Casimir bounds for a Heisenberg magnet on an infinite decorated chain of three sites per cell

Site i has spin sᵢ and spin vector Sᵢ (ħ = 1). H is the sum of h over all shifts of the site numbers by multiples of 3. Enclose the ground-state energy per cell, e₀, for
  (a) h = 3S₁·S₂ + 3S₂·S₃ + 3S₂·S₅ + 2S₃·S₄ + 2S₃·S₆, with spin 1/2 on sites 1 and 3; 5/2 on site 2
  (b) h = S₁·S₂ + S₂·S₃ + S₂·S₅ + S₃·S₄ + 2S₃·S₆, with spin 1/2 on sites 1 and 3; 5/2 on site 2
  (c) h = S₁·S₂ + S₂·S₃ + S₂·S₅ + S₃·S₄ + S₃·S₆, with all spins 3/2
  (d) h = 2S₁·S₂ + S₂·S₃ + 2S₂·S₅ + 3S₃·S₄ + S₃·S₆, with spin 1/2 on sites 1 and 3; 5/2 on site 2

(a) Giving each term its own lowest eigenvalue, e₀ ≥ −159/4. Larger blocks can do better, and the addition of angular momenta solves some of them. Translates of a term count as the same term.

If the spins of two groups of sites add up to p ≥ q, the scalar product of their spin vectors is at least −q(p + 1). Allowing stars (a site with some of its neighbours), write h as the sum of the left sides in
  S₄·(S₃ + S₅) ≥ −(1/2)·4 = −2
  (1/2)S₂·(S₁ + S₃) ≥ −(1/2)·1·(7/2) = −7/4
  (3/2)S₅·(S₂ + S₄ + S₆ + S₈) ≥ −(3/2)·(5/2)·7 = −105/4
  S₆·(S₃ + S₅ + S₇ + S₉) ≥ −(1/2)·5 = −5/2
The shared terms add up: 1 + 1 = 2 for S₃·S₄; 1 + 1/2 + 3/2 = 3 for S₁·S₂; 1/2 + 3/2 + 1 = 3 for S₂·S₃; (3/2)·2 = 3 for S₂·S₅; 1·2 = 2 for S₃·S₆. So e₀ ≥ −65/2 = −32.5. Allowing bipartite blocks (two groups with every bond between them) gains nothing.

For an upper bound, take the state, repeated every six sites, with
  S₁ᶻ = S₃ᶻ = 1/2, S₂ᶻ = −5/2, S₄ᶻ = S₆ᶻ = −1/2, S₅ᶻ = 5/2
A bond between separate factors of the state gives ⟨Sᵢᶻ⟩⟨Sⱼᶻ⟩. Two cells give e₀ ≤ [3·(1/2)·(−5/2) + 3·(−5/2)·(1/2) + 3·(−5/2)·(5/2) + 2·(1/2)·(−1/2) + 2·(1/2)·(−1/2) + 3·(−1/2)·(5/2) + 3·(5/2)·(−1/2) + 3·(5/2)·(−5/2) + 2·(−1/2)·(1/2) + 2·(−1/2)·(1/2)]/2 = −109/4 = −27.25.

Hence −32.5 ≤ e₀ ≤ −27.25, a gap of 19% of the trial energy's depth below the spectrum's mean (at 0). A ring of 9 sites, which the trial state does not fit, gives −22.177 (uncertified).

(b) Term by term, e₀ ≥ −29/2.

Allowing stars, write h as the sum of the left sides in
  (1/2)S₁·S₂ ≥ −(1/2)·(1/2)·(7/2) = −7/8
  (1/2)S₅·(S₂ + S₄ + S₈) ≥ −(1/2)·(5/2)·(13/2) = −65/8
  S₆·(S₃ + S₅ + S₇ + S₉) ≥ −5/2
Here 1/2 + 1/2 = 1 for S₁·S₂; (1/2)·2 = 1 for S₂·S₅; 1·2 = 2 for S₃·S₆. So e₀ ≥ −23/2 = −11.5. Allowing bipartite blocks gains nothing.

For an upper bound, take the state, repeated every six sites, with
  S₁ᶻ = S₃ᶻ = −1/2, S₂ᶻ = 5/2, S₄ᶻ = S₆ᶻ = 1/2, S₅ᶻ = −5/2
Two cells give e₀ ≤ [(−1/2)·(5/2) + (5/2)·(−1/2) + (5/2)·(−5/2) + (−1/2)·(1/2) + 2·(−1/2)·(1/2) + (1/2)·(−5/2) + (−5/2)·(1/2) + (−5/2)·(5/2) + (1/2)·(−1/2) + 2·(1/2)·(−1/2)]/2 = −19/2 = −9.5.

Hence −11.5 ≤ e₀ ≤ −9.5, a gap of 21% of the trial energy's depth below the spectrum's mean (at 0). A ring of 9 sites, which the trial state does not fit, gives −7.687.

(c) Term by term, e₀ ≥ −75/4.

Allowing stars, write h as the sum of the left sides in
  (1/2)S₄·(S₃ + S₅) ≥ −(1/2)·(3/2)·4 = −3
  (1/2)S₅·(S₂ + S₄ + S₆ + S₈) ≥ −(1/2)·(3/2)·7 = −21/4
  (1/2)S₆·(S₃ + S₅ + S₇ + S₉) ≥ −21/4
Here 1/2 + 1/2 = 1 for S₃·S₄, S₁·S₂, S₂·S₃; (1/2)·2 = 1 for S₂·S₅, S₃·S₆. So e₀ ≥ −27/2 = −13.5. Allowing bipartite blocks gains nothing.

For an upper bound, take the state, repeated every six sites, with
  S₁ᶻ = S₃ᶻ = S₅ᶻ = −3/2, S₂ᶻ = S₄ᶻ = S₆ᶻ = 3/2
Two cells give e₀ ≤ [(−3/2)·(3/2) + (3/2)·(−3/2) + (3/2)·(−3/2) + (−3/2)·(3/2) + (−3/2)·(3/2) + (3/2)·(−3/2) + (−3/2)·(3/2) + (−3/2)·(3/2) + (3/2)·(−3/2) + (3/2)·(−3/2)]/2 = −45/4 = −11.25.

Hence −13.5 ≤ e₀ ≤ −11.25, a gap of 20% of the trial energy's depth below the spectrum's mean (at 0).

(d) Term by term, e₀ ≥ −103/4.

Allowing stars, write h as the sum of the left sides in
  (3/2)S₄·S₃ ≥ −(3/2)·(1/2)·(3/2) = −9/8
  S₄·(S₃ + S₅) ≥ −(1/2)·4 = −2
  S₅·(S₂ + S₄ + S₆ + S₈) ≥ −(5/2)·7 = −35/2
  (1/2)S₆·(S₃ + S₇ + S₉) ≥ −(1/2)·(1/2)·(5/2) = −5/8
Here 3/2 + 1 + 1/2 = 3 for S₃·S₄; 1 + 1 = 2 for S₁·S₂; 1·2 = 2 for S₂·S₅; (1/2)·2 = 1 for S₃·S₆. So e₀ ≥ −85/4 = −21.25. Allowing bipartite blocks gains nothing.

For an upper bound, take the state, repeated every six sites, with
  S₁ᶻ = S₃ᶻ = −1/2, S₂ᶻ = 5/2, S₄ᶻ = S₆ᶻ = 1/2, S₅ᶻ = −5/2
Two cells give e₀ ≤ [2·(−1/2)·(5/2) + (5/2)·(−1/2) + 2·(5/2)·(−5/2) + 3·(−1/2)·(1/2) + (−1/2)·(1/2) + 2·(1/2)·(−5/2) + (−5/2)·(1/2) + 2·(−5/2)·(5/2) + 3·(1/2)·(−1/2) + (1/2)·(−1/2)]/2 = −69/4 = −17.25.

Hence −21.25 ≤ e₀ ≤ −17.25, a gap of 23% of the trial energy's depth below the spectrum's mean (at 0). A ring of 9 sites, which the trial state does not fit, gives −13.667.